Rydberg blockade on a 17-site patch of the square lattice, at detuning Δ = 0

17 atoms sit on a square grid of spacing 1 (dots are empty):
  1  .  2
  3  .  4
  5  6  7
  8  9 10
 11 12 13
 14 15 16
  . 17  .
A radius of 2.1 blockades 55 pairs. No such pair may be doubly excited. In units of half the Rabi frequency, H = −Σ σˣᵢ − Δk on the allowed configurations, where k counts excited atoms and Δ = 0. Bound the lowest energy E₀.

Bounds, including those on Hψ/ψ, ⟨k⟩ and the cliques' levels, are rounded outwards (lower ones down, upper ones up). Widths come from the printed bounds.

Keeping the blockade only inside the cliques {1,2}, {3,5,6,8}, {4,7,10}, {9,11,12,13,15}, {14,16,17} enlarges the space, which can only lower the energy. Each clique is then a superatom whose drive grows as √size, with lowest level −√5 > −2.237, −√4 = −2, −√3 > −1.733 and −√2 > −1.415, so E₀ ≥ −2.237 − 2 − 2×1.733 − 1.415 = −9.118.

Off-diagonal elements are ≤ 0, so E₀ ≥ min Hψ/ψ for any ψ > 0 (Barta). The N(k) configurations with k excitations leave at most F(k) atoms free to be excited. Take ψ = 0.54ᵏ. Then Hψ/ψ (last column) is lowest for an excited set that leaves the most free:
k | N | such a set | its free atoms | F | −k/0.54 − 0.54F ≥
0 | 1 | {} | {1…17} | 17 | −9.18
1 | 17 | {1} | {4,6…17} | 13 | −8.88
2 | 81 | {1,4} | {8,9,11…17} | 9 | −8.57
3 | 124 | {1,4,8} | {13,15,16,17} | 4 | −7.72
4 | 50 | {1,4,8,13} | {17} | 1 | −7.95
5 | 2 | {1,4,8,13,17} | {} | 0 | −9.26
So this ψ gives E₀ ≥ −9.26. From above, ψ = 0.45ᵏ weights the rows by N×0.2025ᵏ ≈ 1, 3.44, 3.32, 1.03, 0.0841, 0.000681. The unrounded weights give ⟨k⟩ ≥ 1.522, so E₀ ≤ −(2/0.45)⟨k⟩ ≤ −6.76.

Now let ψ be any function of k. Barta gives E₀ ≥ −8.38 if every ratio r(k) = ψ(k+1)/ψ(k) has F(k)r(k) ≤ 8.38 − k/r(k−1). Rounding each down:
  r(0) = 8.38/17 → 0.492
  r(1) = (8.38 − 1/0.492)/13 → 0.488
  r(2) = (8.38 − 2/0.488)/9 → 0.475
  r(3) = (8.38 − 3/0.475)/4 → 0.516
  r(4) = (8.38 − 4/0.516)/1 → 0.628
and finally 8.38 − 5/0.628 ≈ 0.42 ≥ 0. This is a tridiagonal eigenproblem with squared off-diagonals (k+1)F(k) = 17, 26, 27, 16, 5. Rayleigh's upper bound replaces F(k) by its mean (k+1)N(k+1)/N(k), giving 17, 2²×81/17 ≈ 19.1, 3²×124/81 ≈ 13.8, 4²×50/124 ≈ 6.45, 5²×2/50 ≈ 1.00.

Or each excited atom brings its own factor:
atoms | neighbours | factor | true occupation ≈
1, 2 | 1: {2,3,5} | 0.65 | 0.19
17 | 17: {12,14,15,16} | 0.65 | 0.20
3, 4 | 3: {1,4,5,6,8} | 0.59 | 0.12
14, 16 | 14: {8,11,12,15,16,17} | 0.42 | 0.08
5, 7 | 5: {1,3,6,7,8,9,11} | 0.39 | 0.06
11, 13 | 11: {5,8,9,12,13,14,15} | 0.57 | 0.11
15 | 15: {9,11,12,13,14,16,17} | 0.41 | 0.05
6 | 6: {3,4,5,7,8,9,10,12} | 0.37 | 0.07
8, 10 | 8: {3,5,6,9,10,11,12,14} | 0.54 | 0.08
9 | 9: {5,6,7,8,10,11,12,13,15} | 0.36 | 0.05
12 | 12: {6,8,9,10,11,13…17} | 0.24 | 0.02
Of the 275 configurations, none is worse than the first of these three:
  {4,5,12} excited, none free: −1/0.59 − 1/0.39 − 1/0.24 ≥ −8.426
  {4,5,13,14} excited, none free: −1/0.59 − 1/0.39 − 1/0.57 − 1/0.42 ≥ −8.395
  {1,7,8,15} excited, none free: −1/0.65 − 1/0.39 − 1/0.54 − 1/0.41 ≥ −8.394
So E₀ ≥ −8.426, against −9.26 with one factor.

Barta's and Rayleigh's bounds, each optimized separately, with parameters counted after symmetry and widths relative to the 6.9532 that driving provably gains:
  ψ(k), from the two tridiagonal eigenvalues (5 parameters): [−8.3736, −6.7984], 23%
  a factor per excited atom (11 parameters): [−8.3682, −6.9128], 21%
  × a function of k (15 parameters): [−7.5879, −6.9295], 9.5%
  × a factor per free atom (25 parameters): [−7.0828, −6.9511], 1.9%
  × pair factors at distance 2 in the blockade graph (51 parameters, 0.1 s): [−7.0078, −6.9520], 0.80%
  eigenvector (all 275 configurations): [−6.9533, −6.9532]

Elsewhere ψ(k) gives [−3.52, −3.18] at Δ = −4, [−13.61, −11.32] at Δ = 2 and [−100.26, −100.05] at Δ = 20. For large Δ the ends approach −5Δ − 5/Δ and −5Δ − 1.00/Δ.